Closed-walk bounds for the Γ-matrix Kitaev model on the bilayer honeycomb lattice, K = (3, 1)

Spins 3/2, each with five anticommuting Hermitian matrices Γ that square to 1, sit on the infinite bilayer honeycomb lattice. Its 2D cell has four sites (A1 to A4), and A2(−1,0) is A2 shifted by (−1,0) cells. Each cell's eight bonds form two symmetry classes:
class 1, K₁ = 3: A1–A2, A1–A2(−1,0), A1–A2(0,−1), A3–A4, A3–A4(1,0), A3–A4(0,1) (in a layer, making separate nets)
class 2, K₂ = 1: A1–A4, A2–A3 (rungs, making dimers)
A site uses a different Γ for each of its bonds in H = Σ K ΓᵢΓⱼ. Bound the ground-state energy per site, e, without assuming a flux sector.

Bounds are rounded outwards (lower ones down, upper ones up), and any percentage after “over” down. Gaps come from the printed bounds.

Kitaev's mapping turns H into free Majorana fermions with conserved bond signs uᵢⱼ = −uⱼᵢ = ±1. For the best signs, e = −⟨|ε|⟩/2, averaged over the eigenvalues ε of Mᵢⱼ = iKuᵢⱼ. Row sums show |ε| ≤ 10. The moments μₙ = ⟨εⁿ⟩ count closed walks, and odd loops cancel against their reverses. Let w₁, w₂, w₃ be the mean product of iu around these loops, from −1 (π flux) to 1:
w₁: A1–A2–A3–A4, three squares a cell
w₂: A1–A2–A1(1,0)–A2(1,−1)–A1(1,−1)–A2(0,−1), two hexagons a cell
w₃: A1–A2–A3–A4–A3(−1,0)–A2(−1,0), six hexagons a cell
With ΣK² = 28 at A1,
  μ₂ = 28
  μ₄ = 1324 + 54w₁
  μ₆ = 73144 + 7452w₁ + 4374w₂ + 1458w₃
  μ₈ = 4369330 + 765288w₁ + 664848w₂ + 254664w₃ + 122472v
where −1 ≤ v ≤ 1 averages the 42 further loops a cell that 8 steps can trace.

Cauchy–Schwarz gives e ≥ −√μ₂/2 ≥ −2.6458. An even polynomial that touches t = |ε| from above at 4 and 8 uses more:
  180224 + 19200t² − 192t⁴ + t⁶ − 110592t = (t − 4)²(t − 8)²(176 + 24t + t²) ≥ 0.
Averaging gives 110592⟨|ε|⟩ ≤ 536760 − 2916w₁ + 4374w₂ + 1458w₃, which is at most 545508, at w₁ = −1, w₂ = 1 and w₃ = 1. So e ≥ −5051/2048 > −2.4664.

For a trial sector, take u = 1 along each bond as listed. Then w₁ = −1, w₂ = 1 and w₃ = 1, and this sector has μ₄ = 1270 and μ₆ = 71524. Hölder's inequality gives e ≤ −√(μ₂³/μ₄)/2 ≤ −2.0787, and polynomials under |ε| of degree 8, 12 and 60 give −2.3234, −2.3895 and −2.4297. An uncertified band sum is −2.4298.

Any even polynomial above |ε| on [0, 10] bounds e from below once every loop is given its worst flux. A linear program picks one of each degree, and Sturm's theorem checks it. The last two columns describe the uncertified optimum, and like the gap they use the loop relations.
degree | loop types | e ≥ | with loop relations | relative gap to −2.4297 | touches at t | w₁, w₂, w₃
2 | 0 | −2.6458 | −2.6458 | 8.9% | 5.3 | –
4 | 1 | −2.5359 | −2.5359 | 4.4% | 4.6, 10.0 | −1
6 | 3 | −2.4638 | −2.4638 | 1.4% | 3.6, 7.8 | −1, 1, 1
8 | 8 | −2.4569 | −2.4524 | 0.93% | 3.4, 7.3, 10.0 | −1, 1, 1
10 | 22 | −2.4531 | −2.4402 | 0.43% | 3.0, 6.0, 8.4 | −1, 1, 1
12 | 76 | −2.4531 | −2.4376 | 0.33% | 2.8, 5.7, 8.2, 10.0 | −1, 1, 1
The 3314 loop relations at degree 12 are among the linear inequalities that follow when two loops' signs fix that of a third.

The best lower bound is the table's entry for degree 12 with loop relations, from a separate polynomial that isn't printed. So −2.4376 ≤ e ≤ −2.4297. At degree 12 with the loop relations, w₁ ≥ −0.66 would force e ≥ −2.4296, so over 83% of those squares have π flux; and w₂ ≤ 0.77 would force e ≥ −2.4295, so over 88% of those hexagons have zero flux; and w₃ ≤ 0.51 would force e ≥ −2.4296, so over 75% of those hexagons have zero flux.